Free energy of the spin-½ XY antiferromagnet in a field on the bow-tie lattice at T = 5

The infinite bow-tie lattice has sites A and B in each cell (x,y). The bonds are A–A(1,0), A–B, A–B(−1,0), A–B(0,−1), A–B(−1,−1) and their translates, where a bare letter means cell 0. Each site has Pauli matrices X, Y, Z, and H is the sum of XᵢXⱼ + YᵢYⱼ over bonds and −2 Zᵢ over sites. Bound f = −T ln tr e^(−H/T) per site.

Bounds are rounded outwards (lower ones down, upper ones up). Gaps and their scale Δ come from the printed numbers, and Δ is rounded up.

Cover the lattice with copies of a tile of N sites. The product of their Gibbs states gives Nf ≤ −T ln tr e^(−H_tile/T) + ⟨cut bonds⟩ (Gibbs–Bogoliubov). For a lower bound, put bonds related by H's symmetries in one class, and divide each coupling in the tile by the share of its class that the tiles keep. H is then the mean of that tiling's symmetric images, and as f is concave in H, Nf is at least the scaled tile's free energy.

The tile 1 = A, 2 = B has these levels, with Sᶻ = ΣZᵢ/2.
Sᶻ = 0: on ↑↓, ↓↑, [0, 2; 2, 0] gives −2, 2
Sᶻ = ±1: 0
These are without the field, which adds −4 Sᶻ.
The trace is e^(4/5) + e^(2/5) + e^(−2/5) + e^(−4/5) ≈ 4.837, and the cut bonds average zero, so f ≤ −3.9407. It lacks a class of bond, and so gives no lower bound.

The tile 1 = B(0,−1), 2 = A, 3 = B, 4 = A(1,0), repeated by (2,0) and (1,1), has these levels.
Sᶻ = 0: on ↑↑↓↓, ↑↓↑↓, ↑↓↓↑, ↓↑↑↓, ↓↑↓↑, ↓↓↑↑, [0, 2, 2, 0, 2, 0; 2, 0, 2, 2, 0, 2; 2, 2, 0, 0, 2, 0; 0, 2, 0, 0, 2, 2; 2, 0, 2, 2, 0, 2; 0, 2, 0, 2, 2, 0] gives 1 − √33, −2 (×2), 0, 2, 1 + √33
Sᶻ = ±1: on ↑↑↑↓, ↑↑↓↑, ↑↓↑↑, ↓↑↑↑, [0, 2, 2, 2; 2, 0, 2, 0; 2, 2, 0, 2; 2, 0, 2, 0] gives 1 − √17, −2, 0, 1 + √17
Sᶻ = ±2: 0
These are without the field, which adds −4 Sᶻ.
The trace is e^(8/5) + e^(1.42) + e^(6/5) + e^(0.95) + e^(4/5) + … ≈ 25.272, so f ≤ −4.0371. Scaling 1–2, 2–3, 1–4, 2–4, 3–4 by 2 makes the trace e^(2.05) + e^(1.90) + 2e^(8/5) + 3e^(4/5) + e^(0.45) + … ≈ 36.096, so f ≥ −4.4828.

These are the bounds from the most compact tiles found, with times that leave out that search.
N | bonds kept | f ≥ | f ≤ | time
2 | 1 of 5 | – | −3.9407 | <0.01 s
4 | 5 of 10 | −4.4828 | −4.0371 | <0.01 s
6 | 8 of 15 | −4.4840 | −4.0497 | 0.01 s
8 | 12 of 20 | −4.4142 | −4.0796 | 0.03 s
10 | 16 of 25 | −4.3972 | −4.0958 | 0.1 s
12 | 20 of 30 | −4.3713 | −4.1017 | 2 s

Now order the sites by y, then x, then letter. Give each a shield, a few earlier sites, and let h be its bonds to earlier sites plus its field. By strong subadditivity, f is at least the mean over sites of ⟨h⟩ − T[S(site and shield) − S(shield)]. Each term alone is at least −T ln λmax(R), where R is e^(−h/T) traced over the site.
A has the earlier neighbours B(−1,0), A(−1,0), B(0,−1), B(−1,−1), and R spans 2.162 to 3.229. Its shield then grows by B(1,−1).
B has the earlier neighbour A, and R has eigenvalues 2.234, 2.256. Its shield then grows by B(−1,0), B(1,−1), B(0,−1), B(2,−1).
So −(5/2) ln(3.229 × 2.256) gives f ≥ −4.97. The Markov entropy decomposition instead minimizes that mean over density matrices that agree wherever their images under H's symmetries overlap, with shields grown to k sites. Its gap to the best tiling's f ≤ −4.1017 is given relative to Δ = 0.761, the most that the best lower bound lets f lie below −T ln 2.
k | unknown averages | f ≥ | gap/Δ | time
1 | 124 | −4.3622 | 34% | 0.2 s
2 | 124 | −4.3342 | 31% | 0.2 s
3 | 145 | −4.3087 | 27% | 0.2 s
4 | 196 | −4.2469 | 19% | 0.3 s
5 | 867 | −4.2262 | 16% | 3 s

These are some uncertified averages in the density matrices that attain those bounds.
average | k = 1 | k = 2 | k = 5
⟨XX⟩ on A, A(1,0) | −0.070 | −0.117 | −0.108
⟨XX⟩ on A, B | −0.209 | −0.186 | −0.145
⟨Z⟩ on A | 0.316 | 0.314 | 0.322
⟨Z⟩ on B | 0.313 | 0.323 | 0.339
⟨XX⟩ on B(−1,0), B(0,−1) | 0.447 | 0.082 | 0.018
⟨XX⟩ on B(−1,0), B(−1,−1) | 0.498 | 0.521 | 0.056
⟨XX⟩ on A(−1,0), B(0,−1) | −0.068 | 0.369 | 0.053
⟨XX⟩ on B(0,−1), B(−1,−1) | 0.447 | 0.058 | 0.044

With translations as the only lattice symmetry, k = 4 gives −4.2529. For comparison, the high-temperature series −T ln 2 − (9/2)T⁻¹ + 2T⁻² + (53/4)T⁻³ is no bound. It is set beside the bounds on f here.
T | k = 4 ≥ | tiles ≤ | series
20 | −14.094 | −14.042 | −14.081
10 | −7.371 | −7.278 | −7.348
5 | −4.247 | −4.101 | −4.180
5/2 | −2.953 | −2.766 | −2.365
5/4 | −2.501 | −2.289 | 3.598